An exciton moving across a magnetic field

An electron and a hole with mass ratio m_h/m_e = 1 have pseudomomentum K = 2 across a field B = 1, which puts their guiding centres K/B = 2 apart. In units with reduced mass and Coulomb coupling 1, their relative motion has H = ½p² + 0.125(x − 2)² + 0.125y² − 1/r. Enclose E, the second level with even parity under y → −y and even parity under z → −z, in the 3D continuum.

Bounds, including intermediate ones, are rounded outwards (lower ones down, upper ones up). Gaps and percentages come from the printed numbers.

Expanded, H = H₀ − 1/r with H₀ = ½p² + 0.125ρ² − ½x + 0.5, where ρ² = x² + y². Its normal modes have Ω = 0.5 along x; Ω = 0.5 along y, and motion along z is free. So its spectrum in the sector starts at E₀ = 0.5.

Dropping the harmonic terms leaves the Coulomb level n = 2, so E ≥ −1/8. Giving 0.285p² to the attraction puts its level n = 2 at −0.125/0.57. Then H₀ − 0.285p² starts at 0.5·√0.43 ≥ 0.3278. Together, E ≥ 0.1085.

To prove E ≥ ε, show that H − ε has at most one negative eigenvalue. For a share t of the kinetic energy, write H − ε = [t(p² + λ²)/2 − 1/r] + W. The bracket is diagonal in the Sturmians, which are Coulomb functions with the common exponent λ and ⟨1/r⟩ = 1. Its entries are tλn − 1, with n = radial nodes + ℓ + 1, so only the first few are negative. If W ≥ 0, then W ≥ WP(PWP)⁻¹PW for any projector P (Aronszajn), and with P on a few Sturmians that leaves a finite matrix.

Now P takes all Sturmians with n ≤ N. The upper bound is Rayleigh–Ritz's in the same shells, with its own λ, and both are checked in interval arithmetic.
N | functions | λ | t | lower | upper | gap/binding | seconds, given λ
2 | 3 | 1.2 | 0.33 | 0.17 | 0.80 | 4.4 | 0.01
3 | 7 | 1 | 0.33 | 0.24 | 0.56 | 2.2 | 0.02
5 | 22 | 1.2 | 0.184 | 0.315 | 0.431 | 0.80 | 0.02
7 | 50 | 1.5 | 0.116 | 0.339 | 0.385 | 0.32 | 0.04
10 | 125 | 1.5 | 0.11 | 0.3479 | 0.364 | 0.11 | 0.07
14 | 308 | 1.5 | 0.106 | 0.3518 | 0.3567 | 0.034 | 0.6
17 | 525 | 2 | 0.0648 | 0.3537 | 0.3554 | 0.012 | 2
The binding energy obeys 0.1446 ≤ E₀ − E ≤ 0.1463, and relative gaps use its lower end. The earlier lower bounds fall short of the best upper one by 332% (free atom) and 171% (shared kinetic energy).

Keeping only the lowest angular momenta, at N = 14 and the same λ, with t searched afresh:
max ℓ | its weight in ψ at N = 17 (uncertified) | lower | upper
0 | 0.2951 | 0.15 | 1.28
1 | 0.1279 | 0.17 | 0.64
2 | 0.2037 | 0.25 | 0.50
3 | 0.1708 | 0.301 | 0.440
4 | 0.0688 | 0.327 | 0.411

The best Ritz function's moments (uncertified) are ⟨1/r⟩ ≈ 0.364, ⟨x²⟩ ≈ 4.74, ⟨y²⟩ ≈ 0.928, ⟨z²⟩ ≈ 21.8 and ⟨x⟩ ≈ 1.84.

Other levels, bounded the same way:
sector | level | lower | upper | level − E ≥ | ≤
even in y, odd in z | 1 | 0.3082 | 0.3093 | −0.0472 | −0.0444
odd in y, even in z | 1 | 0.66844 | 0.66850 | 0.31304 | 0.31480
odd in y, odd in z | 1 | 0.8292 | 0.8332 | 0.4738 | 0.4795
even in y, even in z | 1 | −0.01700 | −0.01699 | −0.37240 | −0.37069

Varying K/B, which leaves E₀ the same:
K/B | binding at least | at most
0.2 | 0.1592 | 0.1625
1.2 | 0.1601 | 0.1632
2 | 0.1446 | 0.1463